Choosing N-representability conditions beyond P, Q and G: 10 electrons in 8 orbitals of the molecule CCC(=N)CO

The molecule C₄H₉NO (SMILES CCC(=N)CO, with its heavy atoms numbered from the left). Bond lengths in Å: C2–C3 1.51; C3–N 1.26; N–H12 1.02. We keep 10 electrons in 8 localized RHF/6-31G* orbitals, and freeze the other 38. Filled in the mean field: 1 = σ(N–H12), 2 = σ(C2–C3), 3 = sp(O), 4 = sp(N), 5 = π(C3–N). Empty: 6 = π*(C3–N), 7 = σ*(N–H12), 8 = σ*(C2–C3).

H = Σ h_pq E_pq + ½ Σ (pq|rs)(E_pq E_rs − δ_qr E_ps), where E_pq = a_p†a_q + b_p†b_q, and a and b annihilate up and down electrons. Our bounds are for this finite model, defined by these rounded integrals, with h_pq = h_qp, (pq|rs) = (qp|rs) = (rs|pq) and all others zero. Repulsion integrals under 10 were replaced by their mean field. All energies are in millihartree.
h11 = −4278, h22 = −3548, h33 = −2994, h44 = −4109, h55 = −3856, h66 = −3464, h77 = −3180, h88 = −2571, h12 = −34, h13 = 3, h14 = −149, h17 = −580, h18 = −24, h23 = −8, h24 = 97, h25 = 2, h27 = 13, h28 = 356, h34 = 4, h35 = −1, h38 = −20, h47 = −37, h48 = 84, h56 = 367, h67 = 2, h68 = 1, h78 = 7
(11|11) = 762, (11|22) = 266, (11|33) = 151, (11|44) = 510, (11|55) = 458, (11|66) = 417, (11|77) = 683, (11|88) = 267, (22|22) = 720, (22|33) = 160, (22|44) = 255, (22|55) = 352, (22|66) = 432, (22|77) = 251, (22|88) = 646, (33|33) = 880, (33|44) = 195, (33|55) = 183, (33|66) = 189, (33|77) = 149, (33|88) = 162, (44|44) = 734, (44|55) = 488, (44|66) = 450, (44|77) = 495, (44|88) = 267, (55|55) = 514, (55|66) = 498, (55|77) = 430, (55|88) = 354, (66|66) = 541, (66|77) = 393, (66|88) = 431, (77|77) = 672, (77|88) = 254, (88|88) = 635
(14|14) = 31, (15|15) = 26, (16|16) = 21, (17|17) = 172, (25|25) = 12, (26|26) = 27, (28|28) = 152, (45|45) = 38, (46|46) = 34, (47|47) = 32, (48|48) = 10, (56|56) = 143, (57|57) = 14, (67|67) = 14, (68|68) = 24
(11|14) = 26, (11|17) = 51, (11|18) = 30, (11|28) = −35, (11|47) = 38, (11|48) = −25, (11|56) = −131, (11|78) = 11, (22|14) = −16, (22|17) = 23, (22|18) = −13, (22|27) = −13, (22|28) = −16, (22|48) = 32, (22|56) = 102, (33|17) = 19, (33|28) = −19, (33|34) = 11, (33|38) = 20, (33|47) = −12, (44|14) = 31, (44|17) = 140, (44|18) = 10, (44|24) = −10, (44|28) = −43, (44|48) = −55, (44|56) = −147, (44|78) = 11, (55|17) = 103, (55|24) = −13, (55|28) = −72, (55|48) = −15, (55|56) = −53, (55|78) = 10, (66|17) = 95, (66|24) = −11, (66|28) = −100, (66|56) = 12, (66|78) = 10, (77|14) = 17, (77|17) = 17, (77|18) = 25, (77|28) = −31, (77|47) = 31, (77|48) = −26, (77|56) = −122, (88|14) = −15, (88|17) = 29, (88|18) = −13, (88|27) = −11, (88|47) = −10, (88|48) = 29, (88|56) = 94
(14|17) = 16, (14|47) = 25, (14|56) = −19, (15|16) = −22, (15|45) = 13, (15|46) = −15, (15|57) = 16, (15|67) = −16, (16|45) = −14, (16|46) = 15, (16|57) = −14, (16|67) = 15, (17|28) = −13, (17|48) = −13, (17|56) = −52, (17|78) = 12, (18|56) = −12, (24|28) = 13, (25|26) = 17, (25|68) = −15, (26|58) = −14, (26|68) = −24, (28|56) = −35, (45|46) = −34, (46|67) = 10, (47|56) = −10, (48|56) = 24, (57|67) = −14, (58|68) = 13

How cheaply can we bound the energy E of the lowest singlet to within 0.3? The variational 2-RDM (two-electron reduced density matrix) lower bound, or bootstrap, is a semidefinite program. Its unknowns are the one- and two-body moments (expectation values), and it minimizes ⟨H⟩ under conditions that the true state meets. The moments that it finds, the minimizer, need not be those of any state. They can be taken real, and averaged over spin rotations. We start with the sum rules ⟨N⟩ = 10, ⟨E_pq N⟩ = 10⟨E_pq⟩ and ⟨S²⟩ = 0, and with ⟨O†O⟩ ≥ 0 for every O that removes two electrons (the P condition), adds two (Q) or moves one (G). At each step we try further conditions, going on to larger ones, up to a limit, if none gains much. We shortlist them by their results, and from that list keep the cheapest that meets the target, or else the cheapest that gains at least two thirds as much as the best.

For orbital 1, say, α1 = a1†a1, β1 = b1†b1, α1′ = 1 − α1, n1 = E11, m1 = 2 − n1, S1 is its spin, and z1, s1 and d1 project on zero, single and double occupation. A configuration lists the number of electrons in each orbital. The upper bound comes from a trial state, here the lowest singlet eigenvector, at −22163.555. Its main configurations, with their weights rounded down, are 22222000 95.3%, 22220200 2.5%, 02222020 0.76%, 20222002 0.57%, 12221110 0.24%, 21221101 0.14%. Numbers are computed in floating point unless they are called proved. Proved bounds are rounded outwards. Unproved energies and gains can be off by 1 in their last digit, as we round them so that they add up. Working uses the printed numbers, an expectation value given without working uses the unrounded moments, and a 0 may be a small number rounded.

Step 1. P, Q and G give −22170.209, which leaves a gap of 6.654. We show a few of the moments, rounded, in units of 10⁻⁴. We mostly pick ones that differ a lot from the trial state's, or that a test below depends on.
moment | meaning | trial state | minimizer
d7 | σ*(N–H12) doubly occupied | 85 | 103
z2 | σ(C2–C3) empty | 62 | 80
m2n6 | holes in σ(C2–C3) times electrons in π*(C3–N) | 30 | 175
n6n7 | electrons in π*(C3–N) times electrons in σ*(N–H12) | 38 | 201
S2·S5 | spin correlation of σ(C2–C3) and π(C3–N) | −10 | −12
S6·S7 | spin correlation of π*(C3–N) and σ*(N–H12) | −14 | −21
E82² | a pair from σ(C2–C3) to σ*(C2–C3) | −1540 | −1684
Against the trial state, the minimizer changes the terms of H that move no electrons by +7.18. Among the others, it saves most on moving a pair from σ(C2–C3) to σ*(C2–C3) (−2.18), then a pair from σ(N–H12) to σ*(N–H12) (−1.50), then two electrons from sp(N) and π(C3–N) to π*(C3–N) and σ*(C2–C3) (−1.40).
With K = n6 + n7 + n8 electrons excited, ⟨K(K − 1)⟩/⟨K⟩ would be 1 for double excitations alone. It is 1.04 in the trial state and 1.75 in the minimizer, whose excitations come in larger bunches.

Erdahl's T2 condition is ⟨O†O + OO†⟩ ≥ 0 for any sum O of products of a creator followed by two annihilators. The three-body terms cancel. The negative eigenvalues of the whole T2 matrix, over spin orbitals, add up to −6426 in those units, with most weight on products of the orbitals 5†28 (5%), 6†17 (3%), 6†56 (3%) and 5†56 (3%).

To find the numbered tests, we scan thousands of simple inequalities at the minimizer, and pick a few that it breaks, favouring short ones with a large estimated gain.

(1) The spin of σ*(N–H12) can't pair fully with σ(N–H12) and π*(C3–N) at once. They have spin j ≤ 1, and its product with a spin ½ is at least −(j + 1)/2. So S7·(S1 + S6) ≥ −s7.
⟨s7 + S1·S7 + S6·S7⟩ = 23 + (−12) + (−21) = −10, which is impossible. The trial state gives 3.1. Mixing in 10/13.1 ≈ 76% of the trial state would repair it, so alone it can close at most that much of the gap.

(2) The spin of π(C3–N) can couple to σ(C2–C3) only while that holds one electron, and S2·S5 is −¾ in a singlet and ¼ in a triplet. So S2·S5 ≥ −¾ s2.
⟨¾ s2 + S2·S5⟩ = ¾(6) + (−12) = −7.5, which is impossible. The trial state gives 2.3. So alone it can close at most 7.5/9.8 ≈ 77% of the gap.

T2′ extends T2 by letting each of its two squares add its own single annihilators, on any of the same orbitals, to O. Braces limit O to some orbitals. Three sets in braces give the orbitals for each of O's three factors. Doublet or quartet limits O to that spin.
A condition's cost is its number of Lagrange multipliers: one for an equation or inequality, and r(r + 1)/2 for each spin block with r rows, which makes 6304 for P, Q and G. Its least eigenvalue is that of its matrix at the current minimizer, in the moments' units, with a row for each distinct product of operators. Its gain is the rise in the bound when we add it and solve again.
To search for good orbitals for a type of condition, we estimate the gains of many choices, solve with up to three of the most promising, and list the best. Other candidates may just take the orbitals of a numbered test. In all we solve with 13 conditions, and list 8.
condition | cost | least eigenvalue | gain
(1) alone | 1 | – | 0.063
(2) alone | 1 | – | 0.075
quartet T2 on {2,5,8} | 45 | −27 | 0.536
(2) for every choice of orbitals | 56 | – | 0.083
T2 on {2,5,8}†{2}{5,6,8} | 216 | −24 | 1.158
T2 on {2,5,8} | 423 | −27 | 0.622
T2′ on {2,5,8} | 606 | −27 | 0.716
T2′ on {2,5}†{2,5}{6,7,8} | 673 | −32 | 1.248
We keep T2 on {2,5,8}†{2}{5,6,8}, and the gap falls to 5.496.

Step 2.
moment | meaning | trial state | minimizer
d7 | σ*(N–H12) doubly occupied | 85 | 102
m2n7 | holes in σ(C2–C3) times electrons in σ*(N–H12) | 5 | 120
m2n8 | holes in σ(C2–C3) times electrons in σ*(C2–C3) | 257 | 294
n6n7 | electrons in π*(C3–N) times electrons in σ*(N–H12) | 38 | 176
E84E65 | electrons from sp(N) to σ*(C2–C3) and from π(C3–N) to π*(C3–N) | −534 | −824
⟨K(K − 1)⟩/⟨K⟩ is 1.67, against 1.04 in the trial state.

T1 is like T2, but for products of three annihilators. The negative eigenvalues of T1 add up to −838, led by 268 (11%), 258 (10%), 157 (8%) and 128 (5%). Those of T2 add up to −5378, led by 6†17 (3%), 8†68 (3%), 8†58 (3%) and 5†56 (3%).

(3) W = S6·S7 − S5·S7 vanishes unless σ*(N–H12) has an unpaired electron. If only orbital 6 has one too, W ≥ −¾, and if only 5 has, W ≥ −¼. If both have, W is 0 in the quartet and ±½√3 in the doublets. So, rounding down, W ≥ −⅞ s7.
⟨⅞ s7 + S6·S7 − S5·S7⟩ = ⅞(25) + (−27) − 12 ≈ −17.1, which is impossible. The trial state gives 6.2.

(4) An odd number of electrons in sp(O) and π*(C3–N) leaves a net spin. With Y = m3 + n6 − 1 and T = S3 + S6 + 2 S7, Y + 2Tz is odd, so its square is at least 1, and averaging over rotations gives 3Y² + 4T² ≥ 3.
⟨Y²⟩ = ⟨1 − m3 − n6 + 2 z3 + 2 d6 + 2 m3n6⟩ = 10000 − 0 − 670 + 2(0) + 2(290) + 2(0) = 9910
⟨T²⟩ = ⟨¾ s3 + ¾ s6 + 3 s7 + 2 S3·S6 + 4 S3·S7 + 4 S6·S7⟩ = ¾(0) + ¾(91) + 3(25) + 2(0) + 4(0) + 4(−27) ≈ 35
⟨3Y² + 4T² − 3⟩ = 3(9910) + 4(35) − 30000 = −130, which is impossible. The trial state gives 126. So alone it can close at most 130/256 ≈ 51% of the gap.

(5) This tests the amplitude for moving a pair from π(C3–N) to π*(C3–N) with the T1 operators u = a2b2a8, v = a5b5a8 and w = a6b6a8, writing (u,v) for ⟨u†v + vu†⟩.
(u,u) = ⟨α2β2α8 + α2′β2′α8′⟩ = ⟨½ n8 + z2 − ½ m2n8⟩ = ½(152) + 70 − ½(294) = −1, which is already impossible
(v,v) = ⟨α5β5α8 + α5′β5′α8′⟩ = ⟨½ n8 + z5 − ½ m5n8⟩ = ½(152) + 274 − ½(79) = 310.5
(w,w) = ⟨α6β6α8 + α6′β6′α8′⟩ = ⟨1 − n6 − ½ n8 + d6 + ½ n6n8⟩ = 10000 − 670 − ½(152) + 290 + ½(119) = 9603.5
(u,v) = ⟨a5†b5†b2a2⟩ = ⟨½ E52²⟩ = ½(61) = 30.5
(u,w) = ⟨a6†b6†b2a2⟩ = ⟨½ E62²⟩ = ½(−469) = −234.5
(v,w) = ⟨a6†b6†b5a5⟩ = ⟨½ E65²⟩ = ½(−3204) = −1602
For O = 20u + 3v + w, (O,O) = 400(−1) + 9(310.5) + 9603.5 + 120(30.5) + 40(−234.5) + 6(−1602) = −3334, which is impossible. The trial state gives 3188.

We can ask that a few orbitals have a positive reduced density matrix, with only the electron numbers and spins that the other orbitals can complete. Its higher moments are new unknowns, shared with any other condition on those orbitals. A density matrix has a row for each allowed state. Higher moments are chosen to make the least eigenvalue as large as possible, even where kept conditions share them.
We solve with 19 conditions, and list 12. From a long list like this one we also drop some at random, but never the best of all.
condition | cost | least eigenvalue | gain
(4) alone | 1 | – | 0.020
T1 on {8}{2,5,6}{2,5,6} | 51 | −7.9 | 0.197
density matrix of {5,6,7} | 105 | −0.72 | 0.156
density matrices of {1,4,7} and {2,6,8} | 210 | −0.73 | 0.932
T1 on {2,5,6,8} | 220 | −13 | 0.619
quartet T2 on {1,5,6,7} | 300 | −18 | 0.913
(3) for every choice of orbitals | 336 | – | 0.046
T2′ on {1,4,7} | 606 | −8.3 | 0.359
T2′ on {2,5}†{2,5}{6,7,8} | 673 | −14 | 0.249
T1 on {2,4,5,6,8} | 875 | −17 | 1.396
density matrices of {1,5,6,7} and {2,5,6,8} | 1804 | −0.67 | 2.433
T2 on {1,5,6,7} | 2380 | −27 | 0.951
We keep the density matrices of {1,5,6,7} and {2,5,6,8}, and the gap falls to 3.063.

Step 3.
moment | meaning | trial state | minimizer
m2n7 | holes in σ(C2–C3) times electrons in σ*(N–H12) | 5 | 95
m2n8 | holes in σ(C2–C3) times electrons in σ*(C2–C3) | 257 | 283
m5n8 | holes in π(C3–N) times electrons in σ*(C2–C3) | 33 | 48
n7n8 | electrons in σ*(N–H12) times electrons in σ*(C2–C3) | 5 | 110
E84E65 | electrons from sp(N) to σ*(C2–C3) and from π(C3–N) to π*(C3–N) | −534 | −752
⟨K(K − 1)⟩/⟨K⟩ is 1.36, against 1.04 in the trial state.

The negative eigenvalues of T1 add up to −569, led by 258 (12%), 268 (11%), 128 (8%) and 468 (8%). Those of T2 add up to −3053, led by 8†68 (3%), 5†17 (3%), 8†58 (2%) and 6†17 (2%).

(6) This tests the amplitude for moving two electrons from sp(N) and π*(C3–N) to π(C3–N) and σ*(C2–C3) with the T1 operators u = a2a5a8, v = a2a4a6 and w = a1a2a6.
(u,u) = ⟨α2α5α8 + α2′α5′α8′⟩ = ⟨½ n8 + ¼ m2m5 − ¼ m2n8 − ¼ m5n8 + ⅓ S2·S5 + ⅓ S2·S8 + ⅓ S5·S8⟩ = ½(154) + ¼(46) − ¼(283) − ¼(48) + ⅓(−13) + ⅓(−4) + ⅓(2) = 0.75
(v,v) = ⟨α2α4α6 + α2′α4′α6′⟩ = ⟨½ n6 + ¼ m2m4 − ¼ m2n6 − ¼ m4n6 + ⅓ S2·S4 + ⅓ S2·S6 + ⅓ S4·S6⟩ = ½(640) + ¼(48) − ¼(58) − ¼(67) + ⅓(3) + ⅓(2) + ⅓(−4) ≈ 301
(w,w) = ⟨α1α2α6 + α1′α2′α6′⟩ = ⟨½ n6 + ¼ m1m2 − ¼ m1n6 − ¼ m2n6 + ⅓ S1·S2 + ⅓ S1·S6 + ⅓ S2·S6⟩ = ½(640) + ¼(48) − ¼(69) − ¼(58) + ⅓(5) + ⅓(5) + ⅓(2) ≈ 304
(u,v) = ⟨a5†a8†a6a4⟩ = ⟨⅙ E54E86 − ⅙ E84E56⟩ = ⅙(−63) − ⅙(142) ≈ −34
(u,w) = ⟨−a5†a8†a6a1⟩ = ⟨−⅙ E51E86 + ⅙ E81E56⟩ = −⅙(65) + ⅙(−91) = −26
(v,w) = ⟨a4†a1α2′ − a4†a1α6⟩ = ⟨⅙ E41m2 − ⅙ E41n6 + ⅙ E42E21 + ⅙ E61E46⟩ = ⅙(18) − ⅙(−11) + ⅙(9) + ⅙(−1) ≈ 6.2
For O = 18u + 2v + w, (O,O) = 324(0.75) + 4(301) + 304 + 72(−34) + 36(−26) + 4(6.2) ≈ −1608, which is impossible. The trial state gives 408.

We solve with 8 conditions, and list 6.
condition | cost | least eigenvalue | gain
(6) with any coefficients | 6 | −5.4 | 0.237
T1 on {2}{6,8}{1,4,5} | 99 | −5.4 | 0.271
density matrices of {1,4,7}, {1,7,8} and {2,4,8} | 315 | −1.1 | 0.805
T2′ on {1,7,8} | 606 | −14 | 0.309
T1 on {2,4,5,6,8} | 875 | −8.1 | 0.445
T2 on {1,2,4,7,8}†{5,6}{2,4,8} | 2295 | −17 | 0.754
We keep the density matrices of {1,4,7}, {1,7,8} and {2,4,8}, and the gap falls to 2.258.

Step 4.
moment | meaning | trial state | minimizer
m2n6 | holes in σ(C2–C3) times electrons in π*(C3–N) | 30 | 50
m2n7 | holes in σ(C2–C3) times electrons in σ*(N–H12) | 5 | 71
n7n8 | electrons in σ*(N–H12) times electrons in σ*(C2–C3) | 5 | 82
E42n6 | an electron from σ(C2–C3) to sp(N), times electrons in π*(C3–N) | 6 | 15
E61E64 | electrons from σ(N–H12) to π*(C3–N) and from sp(N) to π*(C3–N) | −118 | −372
Against the trial state, the minimizer changes the terms of H that move no electrons by +3.52. Among the others, it saves most on moving two electrons from σ(N–H12) and sp(N) to π*(C3–N) (−0.76), then two electrons from sp(N) and π(C3–N) to π*(C3–N) and σ*(C2–C3) (−0.73), then two electrons from σ(N–H12) and π(C3–N) to π*(C3–N) and σ*(C2–C3) (−0.52).
⟨K(K − 1)⟩/⟨K⟩ is 1.29, against 1.04 in the trial state.

The negative eigenvalues of T1 add up to −360, led by 268 (15%), 258 (10%), 128 (7%) and 468 (6%). Those of T2 add up to −2064, led by 5†17 (3%), 5†28 (3%), 6†17 (2%) and 1†15 (2%).

(7) This tests the amplitude for moving an electron from σ(C2–C3) to sp(N) with the T1 operators u = a2b6a8, v = a4b6a8, w = b2a6a8 and x = a5a8b8.
(u,u) = ⟨α2β6α8 + α2′β6′α8′⟩ = ⟨½ m2 − ¼ m2n6 − ¼ m2n8 + ¼ n6n8 − ⅓ S2·S6 + ⅓ S2·S8 − ⅓ S6·S8⟩ = 8
(v,v) = ⟨α4β6α8 + α4′β6′α8′⟩ = ⟨½ m4 − ¼ m4n6 − ¼ m4n8 + ¼ n6n8 − ⅓ S4·S6 + ⅓ S4·S8 − ⅓ S6·S8⟩ = 13
(w,w) = ⟨β2α6α8 + β2′α6′α8′⟩ = ⟨½ m2 − ¼ m2n6 − ¼ m2n8 + ¼ n6n8 − ⅓ S2·S6 − ⅓ S2·S8 + ⅓ S6·S8⟩ = 3
(x,x) = ⟨α5α8β8 + α5′α8′β8′⟩ = ⟨½ m5 + d8 − ½ m5n8⟩ = 338
(u,v) = ⟨−a4†a2 + a4†a2β6 + a4†a2α8⟩ = ⟨−½ E42 + ⅓ E42n6 + ⅙ E42n8 + ⅙ E62E46 − ⅙ E82E48⟩ = 9
(u,w) = ⟨−a2†b6†b2a6⟩ = ⟨⅔ S2·S6⟩ = 1
(u,x) = ⟨−a5†b8†b6a2⟩ = ⟨−⅓ E52E86 − ⅙ E82E56⟩ = −45
(v,w) = ⟨−a4†b6†b2a6⟩ = ⟨−⅙ E42n6 − ⅓ E62E46⟩ = −5
(v,x) = ⟨−a5†b8†b6a4⟩ = ⟨−⅓ E54E86 − ⅙ E84E56⟩ = 0
(w,x) = ⟨a5†b8†b2a6⟩ = ⟨⅙ E52E86 + ⅓ E82E56⟩ = −6
For O = 9u − 6v − 5w + x, (O,O) = 81(8) + 36(13) + 25(3) + 338 − 108(9) − 90(1) + 18(−45) + 60(−5) − 12(0) − 10(−6) = −583, which is impossible. The trial state gives 319. So alone it can close at most 583/902 ≈ 65% of the gap.

We solve with 12 conditions, and list 8.
condition | cost | least eigenvalue | gain
(7) alone | 1 | – | 0.036
(7) with any coefficients | 10 | −4.5 | 0.040
quartet T2 on {4,5,6,8} | 300 | −3.3 | 0.077
density matrices of {1,2,4}, {1,2,5}, {1,2,8} and {2,4,6} | 420 | −0.51 | 0.182
T2′ on {4,8}†{5,6}{1,2,4,7,8} | 1695 | −5.2 | 0.194
T2 on {1,2,4,7,8}†{5,6}{2,4,8} | 2295 | −9.3 | 0.428
T1 on {1,2,4,5,6,8} | 2695 | −10 | 0.724
T2 on {1,2,4,8}†{2,5,6}{1,4,6,8} | 5268 | −9.7 | 0.402
We keep T1 on {1,2,4,5,6,8}, and the gap falls to 1.534.

Step 5.
moment | meaning | trial state | minimizer
m1n8 | holes in σ(N–H12) times electrons in σ*(C2–C3) | 7 | 61
m2n7 | holes in σ(C2–C3) times electrons in σ*(N–H12) | 5 | 66
n7n8 | electrons in σ*(N–H12) times electrons in σ*(C2–C3) | 5 | 78
E82² | a pair from σ(C2–C3) to σ*(C2–C3) | −1540 | −1563
E71E65 | electrons from σ(N–H12) to σ*(N–H12) and from π(C3–N) to π*(C3–N) | 805 | 837
⟨K(K − 1)⟩/⟨K⟩ is 1.27, against 1.04 in the trial state.

The negative eigenvalues of T1 add up to −203, led by 128 (9%), 178 (8%), 467 (6%) and 468 (6%). Those of T2 add up to −1287, led by 1†47 (3%), 1†46 (3%), 7†28 (3%) and 5†47 (2%).

A triangle inequality says that the probabilities of an occupation pattern on three spin orbitals and of its opposite have a nonnegative sum.
We solve with 13 conditions, and list 11.
condition | cost | least eigenvalue | gain
density matrices of {1,2,4}, {1,4,8}, {2,7,8} and {4,7,8} | 420 | −0.46 | 0.127
all triangle inequalities | 1120 | 0.01 | 0.000
T2 on {1,2,4,7,8}†{5,6}{2,4,8} | 2295 | −6.3 | 0.082
T2′ on {1,4,7,8} | 2928 | −8.3 | 0.150
T2 on {1,4,7,8}†{1,2,4,7,8}{1,2,4,7,8} | 5870 | −11 | 0.181
T1 on {1,2,4,5,6,7,8} | 6958 | −12 | 0.488
T2′ on {1,2,4,7,8} | 10455 | −22 | 0.361
T2 on {1,4,5,6,7}†{1,4,5,7}{1,4,6,7,8} | 14575 | −7.8 | 0.336
all of T1 | 15792 | −12 | 0.489
T2′ on {1,2,4,6,7,8} | 30201 | −24 | 0.580
T2′ on {1,2,4,5,6,7,8}†{1,4,6,7}{4,5,6,7,8} | 31647 | −22 | 1.088
We keep T2′ on {1,2,4,5,6,7,8}†{1,4,6,7}{4,5,6,7,8}, and the gap falls to 0.446.

Step 6.
moment | meaning | trial state | minimizer
m2m4 | holes in σ(C2–C3) times holes in sp(N) | 1 | 10
m2n7 | holes in σ(C2–C3) times electrons in σ*(N–H12) | 5 | 17
n7n8 | electrons in σ*(N–H12) times electrons in σ*(C2–C3) | 5 | 18
E82² | a pair from σ(C2–C3) to σ*(C2–C3) | −1540 | −1551
E82E65 | electrons from σ(C2–C3) to σ*(C2–C3) and from π(C3–N) to π*(C3–N) | 524 | 544

The negative eigenvalues of T2 add up to −114, led by 2†28 (7%), 5†28 (7%), 6†28 (7%) and 8†68 (4%).

The stability condition is ⟨[O†, [H, O]]⟩ ≥ 0 for every combination O of the E_pq, which keeps N and S and so can't lower the energy.
condition | cost | least eigenvalue | gain
stability condition | 2080 | – | 0.000
quartet T2 | 25200 | −2.7 | 0.063
T2 on {1,2,4,5,6,8} | 27531 | −1.0 | 0.029
T2′ on {1,2,4,6,7,8} | 30201 | −4.1 | 0.048
T2′ on {1,2,4,5,6,8}†{2,4,5,6,7,8}{2,4,5,6,7,8} | 30660 | −6.5 | 0.179
We keep T2′ on {1,2,4,5,6,8}†{2,4,5,6,7,8}{2,4,5,6,7,8}, and the gap falls to 0.267.

These six additions cost 67337, and meet the target. Leaving out each addition in turn would lose 0.000, 0.000, 0.000, 0.002, 0.152 and 0.179. So T1 on {1,2,4,5,6,8}, the costliest that the target can spare, could now be dropped, which would save 2695 and leave a gap of 0.269. For comparison, P, Q and G would leave 1.520 with all of T1 at a cost of 15792, or 0.097 with all of T2′ at a cost of 164856.

For the conditions that we kept, the Lagrange multipliers write H as a constant plus terms with nonnegative expectation values (a sum-of-squares certificate, too long to print). Rounding them and the trial state, checking in exact arithmetic and rounding the result outwards proves −22163.822 ≤ E ≤ −22163.554.
Evaluating the certificate in the trial state shows where the remaining gap is, rounded so as to add up: 0.017 in P, 0.004 in Q, 0.058 in G, 0.001 in the density matrices of {1,4,7}, {1,7,8} and {2,4,8}, 0.010 in T1 on {1,2,4,5,6,8}, 0.090 in T2′ on {1,2,4,5,6,7,8}†{1,4,6,7}{4,5,6,7,8} and 0.087 in T2′ on {1,2,4,5,6,8}†{2,4,5,6,7,8}{2,4,5,6,7,8}. The other conditions have under 0.001 each.